Is there a gap in a qubit chain with the move 001 ↔ 100?

Each site of an infinite chain has the states |0⟩, |1⟩, and H = Σhᵢ, where hᵢ acts on 3 consecutive sites as P₁ + P₂, with orthogonal projectors on
P₁: |001⟩ − 2|100⟩
P₂: the span of |010⟩, |101⟩, |111⟩
Bound Δ, the infimum of the positive spectrum over all finite defects and domain walls between zero-energy states.

All bounds are rounded outwards (lower ones down, upper ones up). The percentage width comes from the printed bounds, as does the percentage after “at least”, which is rounded down.

The moves conserve the count N(1). Up to period 3, the repeating pattern on which no term acts is 0.

Upper bounds. H maps a finite defect in such patterns only to other shapes and positions of it, and any positive level among these is at least Δ (z is the Bloch phase per step, tried at ±1). A search of hundreds of defects for low levels gave these examples:
- …000 1 000… only hops, in steps of 2. On it 5H = 10 − 2z − 2z⁻¹. At z = 1 this is 6/5.
- …000 11 000… reaches more than 1000 shapes. Keeping 3, 10, 40, 200, 1000 of them, always adding the narrowest neighbour (widths up to 6, 20, 80, 400, 2000), and minimizing ⟨H²⟩/⟨H⟩, which ignores zero modes, gives Δ ≤ 0.7908, 0.78667, 0.78667, 0.78667, 0.78667, the last at z = 1.

On 4 sites, h₁+h₂ splits the strings on which it acts into connected classes:
0001 0100: [[1,−2], [−2,9]]/5, characteristic polynomial 5x² − 10x + 1, eigenvalues (5 − 2√5)/5, (5 + 2√5)/5
0010 1000: [[6,−2], [−2,4]]/5, characteristic polynomial 5x² − 10x + 4, eigenvalues (5 − √5)/5, (5 + √5)/5
0011 1001 1100: [[1,−2,0], [−2,5,−2], [0,−2,4]]/5, eigenvalues 0, 3/5, 7/5
0101 (and 2 more with this spectrum): 2
0111 (and 3 more with this spectrum): 1

On 5 sites, h₁+h₂+h₃ has these classes:
00001 00100 10000 (and 2 more with this spectrum): [[1,−2,0], [−2,10,−2], [0,−2,4]]/5, characteristic polynomial 25x³ − 75x² + 46x − 4, eigenvalues 0.104, 0.701, 2.19
00010 01000: [[6,−2], [−2,9]]/5, eigenvalues 1, 2
00101 10001 10100: [[11,−2,0], [−2,5,−2], [0,−2,14]]/5, characteristic polynomial 25x³ − 150x² + 271x − 134, eigenvalues 0.805, 2.30, 2.90
00111 10011 11001 11100: [[6,−2,0,0], [−2,5,−2,0], [0,−2,5,−2], [0,0,−2,9]]/5, characteristic polynomial (x − 1)(x − 2)(25x² − 50x + 17), eigenvalues (5 − 2√2)/5, 1, (5 + 2√2)/5, 2
01010 (and 2 more with this spectrum): 3
01011 (and 5 more with this spectrum): 2
01101 (and 3 more with this spectrum): 1

A short certificate, checked exactly, is M = 0.45{h₁,h₂} + 0.4{h₂,h₃} + 0.11{h₃,h₄} + 0.04{h₄,h₅} + 0.5{h₁,h₃} + 0.42{h₂,h₄} + 0.08{h₃,h₅} + 0.23{h₁,h₄} + 0.77{h₂,h₅} + {h₁,h₅} + ΣᵢΣ_P aᵢ(P) Pᵢ ≥ 0, where h = ΣP:
projector | a₁, a₂, a₃, a₄, a₅ | 1 − Σa
P₁ | 0.17, 0.16, 0.11, 0.06, 0.03 | 0.47
P₂ | −0.38, 0.2, 0.35, 0.2, 0.16 | 0.47
The anticommutators have total weight 1 at each distance up to 4, as in H², and farther terms commute and have products ≥ 0. So the translates of M add up to at most H² − 0.47H, and Δ ≥ 0.47.

Lower bounds. Let εₘ be the least nonzero level of m consecutive terms with open ends. Terms more than 2 apart commute, so their products are ≥ 0, and ‖h‖ ≤ 1. Squaring the block and adding its translates, as Knabe did, then gives Δ ≥ (mεₘ − 2²)/(m − 2), which no length below makes positive. More flexibly, a semidefinite program makes Σᵢⱼhᵢhⱼ/(m − |i − j|) − γΣhᵢ/m + Y⊗1 − 1⊗Y ≥ 0 on the block, where Y acts on the excited states of m − 1 terms, within each class of strings that they connect. Over all translates Y cancels and only distant products are missing, so H² ≥ γH and Δ ≥ γ.
m | largest matrix | εₘ ≥ | in the class of | unknowns in Y | γ | seconds
3 | 4 | 0.1039 | 00001 | 16 | fails (≈ −0.79) | 0.02
4 | 6 | 0.1046 | 000011 | 50 | 0.560 | 0.1
5 | 10 | 0.1107 | 0000001 | 127 | 0.739 | 0.3
6 | 15 | 0.1110 | 00000001 | 330 | 0.770 | 0.5
7 | 21 | 0.1110 | 000000001 | 877 | 0.7829 | 0.8
8 | 35 | 0.1111 | 0000000001 | 2378 | 0.7851 | 4
9 | 56 | 0.1111 | 00000000001 | 6557 | 0.78631 | 37

What mattered at m = 7. Each version of that inequality is limited by a worst block state (uncertified), whose products at distance 0, 1, … add up to about the best γ, in units of its energy. With Y = 0 it has ≈0, ≈0, <1, 2, 3, 42, 53% of its energy on successive terms, whereas Y forces equal shares.
version | % of its energy in the leading parts of h | products by distance | γ
Y = 0 | P₁: 56, P₂: 44 | 1.000, −0.909, −0.152, ≈0, ≈0, ≈0, ≈0 | none
no products beyond distance 2 | P₁: 68, P₂: 32 | 1.000, −0.149, −0.501 | 0.350
full | P₁: 81, P₂: 19 | 1.000, −0.078, −0.504, 0.234, 0.104, 0.020, 0.007 | 0.7829

So 0.78631 ≤ Δ ≤ 0.78667, a width of 0.046% of the upper bound. The level ε₉ ≤ 0.1112, with ≈0, ≈0, ≈0, <1, <1, 2, 3, 42, 53% of its energy on successive terms, lies at least 85% below Δ: the ends put it inside the bulk gap.